Building Bazley's bound for ¹Σ⁺, ³Σ⁺ and ³Π in HeH₃³⁺ (line, R = 3 bohr)

Two electrons move in the continuum around fixed nuclei: H(1), He, H(2) and H(3) lie on a line in that order, with spacing R, where R = 3. In atomic units Ĥ = h₁ + h₂ + 1/r₁₂, with h = −∇²/2 − 1/r_H(1) − 2/r_He − 1/r_H(2) − 1/r_H(3). Energies omit the nuclear repulsion, 1/3 + 2·2/3 + 1/6 + 2/6 + 1/9 ≈ 2.278. The point group is C∞v, of whose rotations about the z axis only multiples of 45° are used to sort the states. In each of the sectors ¹Σ⁺ (totally symmetric), ³Σ⁺ and ³Π (transforming like x), the levels are E₀ ≤ E₁ ≤ …, with each multiplet counted once. Which configurations carry the lower bound on E₀?

Bounds are rounded outwards (lower ones down, upper ones up). Gaps and percentages come from the printed numbers.

The states of h below −0.68 are counted by the eigenvalues above 1 of its Birman–Schwinger kernel. Expanding that in 1540 Sturmians, with a bound on the rest, shows that eigenvalue number 19 is at most 0.972, so there are only 18: 8×σ + 4×π + δ. Gaussian orbitals |i⟩ approximate those, and 4×σ + π more, marked °, allow for correlation. Bounds on their residuals prove h ≥ Σ eᵢ|i⟩⟨i| − 0.68(1 − P), where P projects on all 24. These are the main ones used below, with their radius about the centre of charge, their mean inverse distance from each kind of centre (which shows where they sit) and their e:

orbital | √⟨r²⟩ | ⟨1/r_H(1)⟩ | ⟨1/r_He⟩ | ⟨1/r_H(2)⟩ | ⟨1/r_H(3)⟩ | e
1σ | 1.47 | 0.33 | 2.00 | 0.34 | 0.17 | −2.8354
2σ | 2.27 | 0.19 | 0.40 | 1.00 | 0.32 | −1.6669
3σ | 3.87 | 0.92 | 0.45 | 0.22 | 0.14 | −1.4825
4σ | 4.35 | 0.15 | 0.27 | 0.39 | 0.87 | −1.2816
1π | 2.6 | 0.28 | 0.55 | 0.32 | 0.17 | −1.2510
5σ | 3.3 | 0.25 | 0.47 | 0.46 | 0.30 | −1.0719
6σ | 3.8 | 0.53 | 0.48 | 0.34 | 0.25 | −0.9997
2π | 3.6 | 0.23 | 0.31 | 0.38 | 0.24 | −0.9670
7σ | 4.4 | 0.19 | 0.29 | 0.35 | 0.29 | −0.8110
3π | 4.7 | 0.29 | 0.30 | 0.24 | 0.20 | −0.8025
4π | 4.9 | 0.19 | 0.27 | 0.24 | 0.22 | −0.7040
10σ° | 3.0 | 0.35 | 0.87 | 0.62 | 0.26 | −0.4495
11σ° | 4.3 | 0.70 | 0.74 | 0.26 | 0.52 | −0.4001
5π° | 3.3 | 0.28 | 0.90 | 0.28 | 0.16 | −0.3446
12σ° | 3.9 | 0.90 | 1.12 | 0.24 | 0.25 | −0.1168

Without repulsion a configuration has its bare energy, the sum of its e. A state with an electron outside P is only known to lie above −2.8354 − 0.68 = −3.5154, a ceiling on every bound from these orbitals. Bazley's projection restores part of the repulsion: by Cauchy–Schwarz, 1/r₁₂ is at least the operator that is (Q r₁₂ Q)⁻¹ on a set Q of configurations and 0 elsewhere, so that replacement lowers every level. A bound is set either by an eigenvalue of the matrix inside Q or by something left outside. Q starts from the lowest configuration. Each later step adds the lowest one outside if that holds the bound down, and otherwise the one that gains most at that step. The first few give a certificate: with their bare energies D on a diagonal and a rounded matrix M ≥ Q r₁₂ Q, completing squares in D + M⁻¹ − x leaves as many negative ones as there are eigenvalues below x. That is done with the exact M⁻¹ and shown rounded, without terms under 0.0005, and rounding M and x can leave it a little below the table's row for the same configurations. The conclusions use each table's last row, and not these short certificates.

¹Σ⁺ has 12·13/2 (σ⊗σ) + 5·6/2 (π⊗π) + 1·2/2 (δ⊗δ) = 94 configurations. From above, 256 correlated Gaussians give −4.5810, which leaves 1.0898 to recover from bare (1σ)².

added to Q | its bare energy | bound set by | E₀ ≥ | recovered
(1σ)² | −2.8354 − 2.8354 = −5.6708 | Q's matrix | −4.7594 | 83.6%
1σ 5σ | −2.8354 − 1.0719 = −3.9073 | Q's matrix | −4.7498 | 84.5%
1σ 3σ | −2.8354 − 1.4825 = −4.3179 | Q's matrix | −4.7432 | 85.1%
1σ 12σ° | −2.8354 − 0.1168 = −2.9522 | Q's matrix | −4.7361 | 85.8%
1σ 11σ° | −2.8354 − 0.4001 = −3.2355 | Q's matrix | −4.7295 | 86.4%
1σ 10σ° | −2.8354 − 0.4495 = −3.2849 | Q's matrix | −4.7236 | 86.9%
1σ 4σ | −2.8354 − 1.2816 = −4.1170 | Q's matrix | −4.7178 | 87.4%
all 94 |  | Q's matrix | −4.6619 | 92.6%

For the first three, with x = −4.745:

rows of M | rows of M⁻¹, to four decimals | diagonal of D + M⁻¹ − x
1.098  −0.227  −0.201 | 0.9361  0.0643  0.0656 | 0.0103
−0.227  3.291  0.012 | 0.0643  0.3083  0.0032 | 1.1460
−0.201  0.012  2.855 | 0.0656  0.0032  0.3549 | 0.7820

The quadratic form is about 1.146(v₂ + 0.056v₁ + 0.003v₃)² + 0.782(v₃ + 0.084v₁)² + 0.0012v₁². Outside Q nothing is below 1σ 2σ at −4.5023, so E₀ ≥ −4.745, against the table's −4.7432.

³Σ⁺ has 12·11/2 (σ⊗σ) + 5·4/2 (π⊗π) = 76 configurations. From above, 256 correlated Gaussians give −4.1655, which leaves 0.3368 to recover from bare 1σ 2σ.

added to Q | its bare energy | bound set by | E₀ ≥ | recovered
1σ 2σ | −2.8354 − 1.6669 = −4.5023 | 1σ 3σ | −4.3179 | 54.8%
1σ 3σ | −2.8354 − 1.4825 = −4.3179 | Q's matrix | −4.1830 | 94.8%
1σ 4σ | −2.8354 − 1.2816 = −4.1170 | Q's matrix | −4.1802 | 95.6%
1σ 6σ | −2.8354 − 0.9997 = −3.8351 | Q's matrix | −4.1787 | 96.1%
2σ 6σ | −1.6669 − 0.9997 = −2.6666 | Q's matrix | −4.1772 | 96.5%
2σ 3σ | −1.6669 − 1.4825 = −3.1494 | Q's matrix | −4.1756 | 97.0%
1σ 7σ | −2.8354 − 0.8110 = −3.6464 | Q's matrix | −4.1744 | 97.4%
all 76 |  | Q's matrix | −4.1706 | 98.5%

For the first three, with x = −4.183:

rows of M | rows of M⁻¹, to four decimals | diagonal of D + M⁻¹ − x
3.14  −0.20  −0.75 | 0.3310  0.0189  0.0473 | 0.0117
−0.20  2.93  0.23 | 0.0189  0.3436  −0.0126 | 0.2087
−0.75  0.23  5.16 | 0.0473  −0.0126  0.2012 | 0.2672

The quadratic form is about 0.267(v₃ + 0.177v₁ − 0.047v₂)² + 0.208(v₂ + 0.101v₁)² + 0.0012v₁². Outside Q nothing is below 1σ 5σ at −3.9073, so E₀ ≥ −4.183, against the table's −4.1802.

³Π has 12·5 (σ⊗π) + 5·1 (π⊗δ) = 65 configurations. From above, 256 correlated Gaussians give −3.6550, which leaves 0.4314 to recover from bare 1σ 1π.

added to Q | its bare energy | bound set by | E₀ ≥ | recovered
1σ 1π | −2.8354 − 1.2510 = −4.0864 | 1σ 2π | −3.8024 | 65.8%
1σ 2π | −2.8354 − 0.9670 = −3.8024 | Q's matrix | −3.6794 | 94.3%
1σ 5π° | −2.8354 − 0.3446 = −3.1800 | Q's matrix | −3.6771 | 94.9%
1σ 4π | −2.8354 − 0.7040 = −3.5394 | Q's matrix | −3.6747 | 95.4%
1σ 3π | −2.8354 − 0.8025 = −3.6379 | Q's matrix | −3.6728 | 95.9%
1π 5σ | −1.2510 − 1.0719 = −2.3229 | Q's matrix | −3.6714 | 96.2%
3σ 1π | −1.4825 − 1.2510 = −2.7335 | Q's matrix | −3.6707 | 96.4%
all 65 |  | Q's matrix | −3.6629 | 98.2%

For the first three, with x = −3.679:

rows of M | rows of M⁻¹, to four decimals | diagonal of D + M⁻¹ − x
2.44  −0.32  −0.28 | 0.4205  0.0385  0.0492 | 0.0131
−0.32  3.81  −0.25 | 0.0385  0.2677  0.0300 | 0.1443
−0.28  −0.25  2.59 | 0.0492  0.0300  0.3943 | 0.8933

The quadratic form is about 0.893(v₃ + 0.055v₁ + 0.034v₂)² + 0.143(v₂ + 0.258v₁)² + 0.0009v₁². Outside Q nothing is below 1σ 3π at −3.6379, so E₀ ≥ −3.679, against the table's −3.6771.

Taking out of the full Q every configuration with an orbital of one symmetry lowers the bounds by:

orbitals | ¹Σ⁺ | ³Σ⁺ | ³Π
σ | 1.0089 (to bare (1σ)²) | 0.3317 (to bare 1σ 2σ) | 0.4235 (to bare 1σ 1π)
π | 0.0208 | 0.0007 | 0.4235 (to bare 1σ 1π)
δ | under 0.0001 | unused | 0.0014

The full bounds took 28 s. In the vector that attains each (uncertified), the slack comes from the projected repulsion and from replacing h by e. Those two parts reach from the unrounded bound up to that vector's own true energy, and so need not add up to the gap to the Gaussians' upper bound. That gap is also given relative to the ionization energy (the ion's ground energy, from a separate trial function, less this level's upper bound: −2.834 + 4.581 = 1.747 for ¹Σ⁺, −2.834 + 4.165 = 1.331 for ³Σ⁺, −2.834 + 3.655 = 0.821 for ³Π).

sector | leading weights | true − projected repulsion | ⟨h₁ + h₂⟩ − bare | gap
¹Σ⁺ | (1σ)² 0.946, 1σ 3σ 0.016, 1σ 2σ 0.013 | 1.0153 − 0.9204 = 0.0949 | 0.0071 | 0.0809 (4.6%)
³Σ⁺ | 1σ 2σ 0.937, 1σ 4σ 0.045, 1σ 3σ 0.012 | 0.3124 − 0.3078 = 0.0046 | 0.0015 | 0.0051 (0.38%)
³Π | 1σ 1π 0.849, 1σ 2π 0.083, 1σ 3π 0.051 | 0.3736 − 0.3656 = 0.0080 | 0.0029 | 0.0079 (0.96%)